Finite-size gap criteria for an AKLT chain with biaxial anisotropy

On an infinite chain with the Cartesian spin-1 states |x⟩, |y⟩, |z⟩, Ω has amplitudes ⋯A(s₁)A(s₂)⋯, where
A(x) = [[0,1], [1,0]]
A(y) = [[0,2], [−2,0]]
A(z) = [[3,0], [0,−3]]
In H = Σhᵢ, each h projects 2 adjacent sites on the kernel of their density matrix in Ω. Bound the bulk gap Δ.

All bounds are rounded outwards (lower ones down, upper ones up). The percentage width comes from the printed bounds, as does the factor after “at least”, which is rounded down.

The entries of A(s₁)A(s₂) give the 2-site states that occur in Ω:
(1,1): |xx⟩ − 2|xy⟩ + 2|yx⟩ − 4|yy⟩ + 9|zz⟩
(1,2): −3|xz⟩ − 6|yz⟩ + 3|zx⟩ + 6|zy⟩
(2,1): 3|xz⟩ − 6|yz⟩ − 3|zx⟩ + 6|zy⟩
(2,2): |xx⟩ + 2|xy⟩ − 2|yx⟩ − 4|yy⟩ + 9|zz⟩
They span 4 of 9 dimensions. Products of length 2 span all 2×2 matrices and 3 sites have exactly 4 zero-energy states. So on any longer stretch those differ only by their end indices, and Ω is the infinite chain's only one. The range of h is the orthogonal complement, spanned by these orthogonal vectors (squared norms in brackets):
φ₁ = |xx⟩ − 2|yy⟩ − |zz⟩ (6); φ₂ = 11|xx⟩ + 5|yy⟩ + |zz⟩ (147)
φ₃ = |xy⟩ + |yx⟩ (2)
φ₄ = |xz⟩ + |zx⟩ (2)
φ₅ = |yz⟩ + |zy⟩ (2)

H² is H plus anticommutators, and only those of overlapping terms can be negative. Projectors obey {h₁,h₂} ≥ −c(h₁ + h₂), where c² is the largest eigenvalue x < 1 of h₁h₂. Its distinct blocks with such an x above 0, with the inner products of the unnormalized vectors:
φ₁|x⟩, φ₂|x⟩, φ₃|y⟩, φ₄|z⟩ against |x⟩φ₁, |x⟩φ₂, |y⟩φ₃, |z⟩φ₄: [[1,11,−2,−1], [11,121,5,1], [−2,5,1,0], [−1,1,0,1]]; (2401x − 576)(4x − 1)(x − 1)² = 0; x = 1/4
φ₁|y⟩, φ₂|y⟩, φ₃|x⟩, φ₅|z⟩ against |y⟩φ₁, |y⟩φ₂, |x⟩φ₃, |z⟩φ₅: [[4,−10,1,−1], [−10,25,11,1], [1,11,1,0], [−1,1,0,1]]; (9604x − 1089)(4x − 1)(x − 1)² = 0; x = 1/4
φ₁|z⟩, φ₂|z⟩, φ₄|x⟩, φ₅|y⟩ against |z⟩φ₁, |z⟩φ₂, |x⟩φ₄, |y⟩φ₅: [[1,−1,1,−2], [−1,1,11,5], [1,11,1,0], [−2,5,0,1]]; (2401x − 256)(4x − 1)(x − 1)² = 0; x = 1/4
φ₃|z⟩, φ₄|y⟩, φ₅|x⟩ against |z⟩φ₃, |y⟩φ₄, |x⟩φ₅: [[0,1,1], [1,0,1], [1,1,0]]; (4x − 1)²(x − 1) = 0; x = 1/4
So c ≤ 1/2: H² ≥ (1 − 2c)H just fails.

Finite-size criteria. Let εₘ be the least nonzero level of m consecutive terms. Here ε₆ ≥ 0.1091, so for weights wⱼ the translates of (Σwⱼhⱼ)² sum to at least ε₆(Σwⱼ)²H/6, by Cauchy–Schwarz. That sum counts the products of terms n apart with weight qₙ = Σwⱼwⱼ₊ₙ. Compared with q₁H², it lacks only products of commuting terms, which are ≥ 0, and h² = h bounds its excess.
Knabe's flat weights: w = (1, 1, 1, 1, 1, 1), q = (6, 5, 4, 3, 2, 1), so 5H² + H ≥ (6²/6)·0.1091H, which is empty unless ε₆ > 1/6.
Gosset and Mozgunov's j(m + 1 − j): w = (3, 5, 6, 6, 5, 3), q = (140, 126, 96, 61, 30, 9), so 126H² + 14H ≥ (28²/6)·0.1091H, and Δ ≥ 0.00202.

The transfer map E(X) = ΣA(s)XA(s)ᵀ is [[9,5], [5,9]] on X₁₁,X₂₂ and [[−9,−3], [−3,−9]] on X₁₂,X₂₁. From (x + 12)(x + 6)(x − 4)(x − 14) = 0 its top eigenvalue is λ = 14, with left eigenvector L = diag(1, 1) and right R = diag(1, 1). The next in modulus is −12, so the correlation length is 6.49.

Upper bound. Superpose, with phases zˣ = e^(ikx), the states in which site x has B in place of A, where B(x) = 0, B(y) = 4e₁₁, B(z) = 3e₁₂ − 3e₂₁ in matrix units eᵢⱼ. A term of H feels only the copies with B under it, and each φ contributes:
φ | N = ⟨φ|BA + zAB⟩ | tr(N†LNR)/‖φ‖²
φ₁ | (−7−9z)e₁₂ + (9+7z)e₂₁ | 130/3 + 42 cos k
φ₂ | (31+9z)e₁₂ + (−9−31z)e₂₁ | 2084/147 + (372/49) cos k
φ₃ | 4e₁₂ + 4ze₂₁ | 16
φ₄ | (3−3z)e₁₁ + (−3+3z)e₂₂ | 18 − 18 cos k
φ₅ | (6+6z)e₁₁ + (−6−6z)e₂₂ | 72 + 72 cos k
The sum 8012/49 + (5076/49) cos k, over λ²tr(LR) = 392, is the energy per site: 367/2401 at k = π. Copies 0,1,2,3 sites apart overlap by 17/14, −153/196, 69/98, −0.618, and the Fourier sum of all overlaps is the squared norm per site, 13. So Δ ≤ 0.0118. The single mode Σₓe^(ikx)(Oₓ − ⟨O⟩)Ω with O = |z⟩⟨y| and k = π gives 0.0589. Optimizing B on 1, 2, 3, 4, 5 sites (8, 24, 72, 216, 648 parameters, 1 s) gives Δ ≤ 0.01176, 0.01176, 0.01175, 0.01175, 0.01175 at k = π.

The lower bounds from each length follow, except Knabe's, which is never positive. A semidefinite program also finds a γ for which H² − γH splits into positive m-term pieces and positive distant products, so Δ ≥ γ.
m | largest matrix | εₘ ≥ | Gosset–Mozgunov | unknowns in the program | γ | seconds
2 | 7 | 1/2 | none | 6 | none | <0.01
3 | 21 | 0.2982 | none | 78 | 0.00774 | 0.03
4 | 61 | 0.1991 | none | 780 | 0.0103 | 0.3
5 | 183 | 0.1434 | 0.000593 | 7260 | 0.01132 | 55
6 | 547 | 0.1091 | 0.00202 | – | not run | 0.6

So 0.01132 ≤ Δ ≤ 0.01175, a width of 3.7% of the upper bound. The level ε₆ exceeds Δ by a factor of at least 9.2.

Multiplying A(x) by t and rebuilding h gives these brackets, from γ on 4 terms and B on 4 sites:
t | correlation length | Δ
1/3 | 58.5 | 0.000127 to 0.000147
1/2 | 26.0 | 0.000644 to 0.000740
1 | 6.49 | 0.0103 to 0.0118
2 | 1.57 | 0.152 to 0.165
3 | 2.21 | 0.0915 to 0.0922